Does a sum of classical squares stay positive?

(a) On the line, with [x, p] = i, let H be the Weyl-ordered operator with the symbol h = (2x² + p² − 1)² + (1/4)(xp)². Prove or refute the claim H ≥ 0, and enclose E₀, the infimum of ⟨H⟩.
(b) As in (a), with h = (3x² + p² − 1)² + (1/4)(xp)².

Bounds are rounded outwards (lower ones down, upper ones up). Gaps and percentages come from the rounded numbers as printed.

(a) Expanded, h = 4x⁴ + 17x²p²/4 + p⁴ − 4x² − 2p² + 1. Weyl ordering turns x²p² into px²p − 1/2. So H = p⁴ + (17/4)px²p − 2p² + 4x⁴ − 4x² − 9/8.

H is real, so take ψ real. Products are reduced by parts: ∫fψψ′ = −½∫f′ψ², ∫fψ′ψ″ = −½∫f′ψ′² and ∫fψψ″ = ∫(½f″ψ² − fψ′²).

The squares
  ‖ψ″ − 2x²ψ + (7/5)ψ‖² = ⟨p⁴ + 4px²p − (14/5)p² + 4x⁴ − (28/5)x² − 51/25⟩
  (1/4)‖xψ′‖² = ⟨(1/4)px²p⟩
  (4/5)‖ψ′ + (11/8)xψ‖² = ⟨(4/5)p² + (121/80)x² − 11/10⟩
  (7/80)‖xψ‖² = ⟨(7/80)x²⟩
add up to ⟨H − 403/200⟩, so E₀ ≥ 403/200 = 2.015.

Mixing xψ′ into the squares does better:
  ‖ψ″ + 2x²ψ + (43/15)xψ′ + (43/30)ψ‖² = ⟨p⁴ + (949/225)px²p − (86/15)p² + 4x⁴ − (172/15)x² + 1751/900⟩
  (29/900)‖xψ′ + (22/29)ψ‖² = ⟨(29/900)px²p − 77/13050⟩
  (56/15)‖ψ′ + (79/56)xψ‖² = ⟨(56/15)p² + (6241/840)x² − 79/15⟩
  (31/840)‖xψ‖² = ⟨(31/840)x²⟩
These add up to ⟨H − 7663/3480⟩, so E₀ ≥ 7663/3480 > 2.202.

The state e^(−3x²/4) has ⟨p⁴⟩ = 27/16, ⟨px²p⟩ = 3/4, ⟨p²⟩ = 3/4, ⟨x⁴⟩ = 1/3 and ⟨x²⟩ = 1/3, so E₀ ≤ 27/16 + 51/16 − 3/2 + 4/3 − 4/3 − 9/8 = 9/4 = 2.25.

So 2.202 ≤ E₀ ≤ 2.250, a gap of 2.1% of |E₀|. Numerically (uncertified) E₀ ≈ 2.2334. On the same scale the lower bounds 2.015 and 2.202 miss it by 9.8% and 1.4%, and the upper by 0.74%. The claim holds here. It can fail: the symbol x²p² gives px²p − 1/2, whose infimum is −1/4.

(b) Expanded, h = 9x⁴ + 25x²p²/4 + p⁴ − 6x² − 2p² + 1. So H = p⁴ + (25/4)px²p − 2p² + 9x⁴ − 6x² − 17/8.

The squares
  ‖ψ″ − 3x²ψ + (7/4)ψ‖² = ⟨p⁴ + 6px²p − (7/2)p² + 9x⁴ − (21/2)x² − 47/16⟩
  (1/4)‖xψ′‖² = ⟨(1/4)px²p⟩
  (3/2)‖ψ′ + (31/18)xψ‖² = ⟨(3/2)p² + (961/216)x² − 31/12⟩
  (11/216)‖xψ‖² = ⟨(11/216)x²⟩
add up to ⟨H − 163/48⟩, so E₀ ≥ 163/48 > 3.395.

Mixing xψ′ into the squares does better:
  ‖ψ″ + 3x²ψ + (7/2)xψ′ + (7/4)ψ‖² = ⟨p⁴ + (25/4)px²p − 7p² + 9x⁴ − 21x² + 47/16⟩
  5‖ψ′ + (69/40)xψ‖² = ⟨5p² + (4761/320)x² − 69/8⟩
  (39/320)‖xψ‖² = ⟨(39/320)x²⟩
These add up to ⟨H − 57/16⟩, so E₀ ≥ 57/16 > 3.562.

The state e^(−5x²/6) has ⟨p⁴⟩ = 25/12, ⟨px²p⟩ = 3/4, ⟨p²⟩ = 5/6, ⟨x⁴⟩ = 27/100 and ⟨x²⟩ = 3/10, so E₀ ≤ 25/12 + 75/16 − 5/3 + 243/100 − 9/5 − 17/8 = 4331/1200 < 3.610.

So 3.562 ≤ E₀ ≤ 3.610, a gap of 1.3% of |E₀|. Numerically (uncertified) E₀ ≈ 3.5980. On the same scale the lower bounds 3.395 and 3.562 miss it by 5.6% and 1.0%, and the upper by 0.33%. The claim holds here.